Ground-state bootstrap of three planar rotors with chiral coupling

The angles φⱼ have period 2π, and nⱼ = −i ∂/∂φⱼ has no cut-off. H = n₁² + n₂² + n₃² + V, with
  V = −cos 2φ₁ + 6 sin(φ₁ − φ₃) − cos 2φ₂ + 6 sin(φ₂ − φ₃) − cos 2φ₃.
Bound the ground energy E₀ on both sides.

Bounds are rounded outwards (lower ones down, upper ones up). Gaps and growth factors come from the printed numbers.

The ground state is invariant under (φ₁, φ₂, φ₃) → (−φ₁, −φ₂, −φ₃ + π), (φ₁, φ₂, φ₃) → (φ₁ + π, φ₂ + π, φ₃ + π) and (φ₁, φ₂) → (φ₂, φ₁). For an angle θ, write i[H, θ] = 2κm with [θ, m] = i, and V′ = i[m, V]. The stationarity of m sin tθ is the recursion 2κt⟨m cos tθ m⟩ = ⟨V′ sin tθ⟩ − ½κt³⟨cos tθ⟩. For instance, at t = 1:
  θ = 2φ₁: κ = 4, m = 0.5n₁, V′ = sin 2φ₁ + 3 cos(φ₁ − φ₃)
    ⟨m cos θ m⟩ = (1 − 4⟨cos 2φ₁⟩ + 3⟨sin(φ₁ + φ₃)⟩ − ⟨cos 4φ₁⟩ + 3⟨sin(3φ₁ − φ₃)⟩)/16
  θ = φ₁ − φ₃: κ = 2, m = 0.5n₁ − 0.5n₃, V′ = sin 2φ₁ + 6 cos(φ₁ − φ₃) + 3 cos(φ₂ − φ₃) − sin 2φ₃
    ⟨m cos θ m⟩ = 0.25⟨cos(φ₁ + φ₃)⟩ − 0.25⟨cos(φ₁ − φ₃)⟩ + 0.375⟨sin(φ₁ − φ₂)⟩ − 0.125⟨cos(3φ₁ − φ₃)⟩ + 0.75⟨sin(2φ₁ − 2φ₃)⟩ + 0.375⟨sin(φ₁ + φ₂ − 2φ₃)⟩ − 0.125⟨cos(φ₁ − 3φ₃)⟩
  θ = 2φ₃: κ = 4, m = 0.5n₃, V′ = −3 cos(φ₁ − φ₃) − 3 cos(φ₂ − φ₃) + sin 2φ₃
    ⟨m cos θ m⟩ = (1 − 3⟨sin(φ₁ + φ₃)⟩ − 3⟨sin(φ₂ + φ₃)⟩ − 4⟨cos 2φ₃⟩ + 3⟨sin(φ₁ − 3φ₃)⟩ + 3⟨sin(φ₂ − 3φ₃)⟩ − ⟨cos 4φ₃⟩)/16

For a real periodic F, H is the local energy ε = (H exp F)/exp F plus a positive form in the operators ∂ⱼ − ∂ⱼF. Take
  F = 0.17 cos 2φ₁ − 0.88 sin(φ₁ − φ₃) + 0.17 cos 2φ₂ − 0.88 sin(φ₂ − φ₃) + 0.05 cos 2φ₃
  ∂₁F = −0.34 sin 2φ₁ − 0.88 cos(φ₁ − φ₃)
  ∂₂F = −0.34 sin 2φ₂ − 0.88 cos(φ₂ − φ₃)
  ∂₃F = 0.88 cos(φ₁ − φ₃) + 0.88 cos(φ₂ − φ₃) − 0.1 sin 2φ₃
  ε = −1.6694 − 0.32 cos 2φ₁ − 0.2112 sin(φ₁ + φ₃) + 4.24 sin(φ₁ − φ₃) − 0.7744 cos(φ₁ − φ₂) − 0.32 cos 2φ₂ − 0.2112 sin(φ₂ + φ₃) + 4.24 sin(φ₂ − φ₃) − 0.8 cos 2φ₃ + 0.0578 cos 4φ₁ − 0.2992 sin(3φ₁ − φ₃) − 0.7744 cos(2φ₁ − 2φ₃) − 0.7744 cos(φ₁ + φ₂ − 2φ₃) − 0.088 sin(φ₁ − 3φ₃) + 0.0578 cos 4φ₂ − 0.2992 sin(3φ₂ − φ₃) − 0.7744 cos(2φ₂ − 2φ₃) − 0.088 sin(φ₂ − 3φ₃) + 0.005 cos 4φ₃
A sum of squares proves ε ≥ −8.8, so E₀ ≥ −8.8.

At level L, an operator O combines products of up to L of V's exponentials, and of up to L − 1 with one nⱼ. Every state has ⟨O†O⟩ ≥ 0, and the ground state is stationary and has ⟨O†[H, O]⟩ ≥ 0 too. The least and greatest ⟨H⟩ that they allow bound E₀, by exactly checked semidefinite duals. The gap is from the lower bound to the best trial energy, relative to the zero-point energy, E₀ − min V ≈ 5.26.

L | operators | lower, from ⟨O†O⟩ alone | lower | upper | gap | seconds
1 | 14 | −8.34 | −8.19 | none | 0.086 | 0.1
2 | 86 | −7.765 | −7.7456 | −5.46 | 0.0018 | 6

Trial states give E₀ ≤ −6.97 (a product state) and E₀ ≤ −7.7359 (all |nⱼ| ≤ 9). With constraints left out at level 2:

restriction | lower | distance from the best trial energy grows by
only multiples of one term's angle | −7.760 | ×2.5
no product of two exponentials | −7.796 | ×6.2
no new operator uses 2φ₁ or 2φ₂ | −7.775 | ×4.0
no new operator uses φ₁ − φ₃ or φ₂ − φ₃ | −7.827 | ×9.4
no new operator uses 2φ₃ | −7.750 | ×1.5

The constraints bound other means too. The last two columns are uncertified.

mean of | certified at level 2, with ⟨H⟩ ≤ the trial energy | an optimum of ⟨O†O⟩ ≥ 0 at level 1 | product state
sin(φ₁ − φ₃) | [−0.8031, −0.7985] | −0.80 | −0.76
cos 2φ₁ | [0.272, 0.361] | 0.44 | 0.59
cos 2φ₃ | [−0.257, −0.161] | −0.27 | −0.58
n₁² | [0.696, 0.753] | 0.60 | 0.92
n₁n₂ | [−0.144, −0.115] | −0.096 | 0 within 10⁻⁴
n₃² | [0.843, 0.862] | 0.67 | 0.92

The mean of −cos 2φ₃ is provably positive, so that term is frustrated. The harmonic approximation min V + ½Σω, with min V ≈ −13 and ω ≈ 0.95, 4.47, 5.92, gives −7.33, which is provably too high.